A strict-correlation bound on the ground state of three electrons hopping on 5 sites of a face-centred cubic lattice

A finite lattice model has three spin-½ electrons, at most two per site. With coordinates in units of 1/√2, the sites are A (1,0,0), B (1,2,0), C (1,1,1), D (1,0,2), E (0,1,2). The Coulomb pair energy 100/r is rounded to w = 100, 71, 58, 50 at squared distances r² = 1, 2, 3, 4. A pair on one site has w = 150. A uniform field, adding 5 per unit of the first coordinate, gives the rounded site energies v = A 5, B 5, C 5, D 5, E 0. With n_i counting the particles on site i, the Hamiltonian is Ĥ = T + Σ v_i n_i + W, where W is the total repulsion and T hops with amplitude −t = −50 along the bonds AC, BC, CD, CE, DE. E₀ is its lowest eigenvalue.

Bounds are rounded outwards (lower ones down, upper ones up). Gaps come from the printed numbers.

The pair energies are
    A   B   C   D   E
A 150  71 100  71  58
B     150 100  50  58
C         150 100 100
D             150 100
E                 150

Upper bounds. Without hopping, the best configuration (list of occupied sites) is ABE, with repulsion 71 + 58 + 58 = 187 and site energy 10, so E₀ ≤ 197. A trial vector from diagonalizing 50 states of least |S_z| gives E₀ ≤ 21.02, with ⟨n⟩ = A 0.30, B 0.76, C 0.60, D 0.66, E 0.68. Gaps are relative to the 175.98 that hopping gains.

Lower bounds. For any potential u, Ĥ = (T + Σ (v_i + u_i) n_i) + (W − Σ u_i n_i). The first part describes free fermions, and is at least the sum of its lowest filled levels, which are rounded down here. The second is classical, and is at least its minimum over the 30 configurations.
1. Take u = 0. The filled levels sum to −2·113.30 − 19.60 = −246.20. The classical minimum is 187, at ABE. So E₀ ≥ −59.20 (gap 46%).
2. Take u = −v, which leaves bare hopping. The filled levels sum to −2·117.15 − 23.54 = −257.84. The classical minimum is 187 + 10 = 197, at ABE. So E₀ ≥ −60.84 (gap 47%).
3. Take the mean field of the trial occupations, Σ_{j≠i} w_ij ⟨n_j⟩ + 75⟨n_i⟩, rounded and shifted: u = (12, 0, 74, 26, 27). The filled levels sum to −2·74.15 − 4.39 = −152.69. The classical minimum is 258 − 113 = 145, at ACE. So E₀ ≥ −7.69 (gap 16%).
4. Maximize over u, which is Kohn–Sham theory with the strictly correlated functional, and round: u = (7, 0, 71, 28, 29). The filled levels sum to −2·74.50 − 4.35 = −153.35. The classical minimum is 187 − 36 = 151, at ABE (tied with ACE, BCD and BDE). So E₀ ≥ −2.35 (gap 13%).

Before u is rounded, mixtures of the free ground states and of the classical minima share one density, A 0.35, B 0.70, C 0.61, D 0.65, E 0.69 (uncertified). The determinant of the filled levels is itself a trial state, with energy at most 25.7. The gap of 23.37 has two sources: the trial vector lies 3.79 above step 4's sum of levels and 19.58 above its classical minimum. Eight of the vector's likeliest configurations are
configuration | repulsion W | Σu | W − Σu above its minimum | probability
BDE | 50 + 58 + 100 = 208 | 57 | 0 | 0.156
BCD | 100 + 50 + 100 = 250 | 99 | 0 | 0.136
BCE | 100 + 58 + 100 = 258 | 100 | 7 | 0.135
ABE | 71 + 58 + 58 = 187 | 36 | 0 | 0.061
BDD | 50 + 50 + 150 = 250 | 56 | 43 | 0.057
BEE | 58 + 58 + 150 = 266 | 58 | 57 | 0.054
ABD | 71 + 71 + 50 = 192 | 35 | 6 | 0.054
ACE | 100 + 58 + 100 = 258 | 107 | 0 | 0.044

Changing the hopping, with u optimized anew and each gap relative to that hopping's gain:
t | E₀ ≥, with u = 0 | E₀ ≥, best u | E₀ ≤ | gap
2 | 186.0 | 196.149 | 196.441 | 52%
5 | 171.9 | 191.79 | 193.73 | 59%
20 | 95.3 | 140.26 | 156.69 | 41%
50 | −59.2 | −2.35 | 21.02 | 13%
200 | −832.7 | −766.37 | −742.27 | 2.6%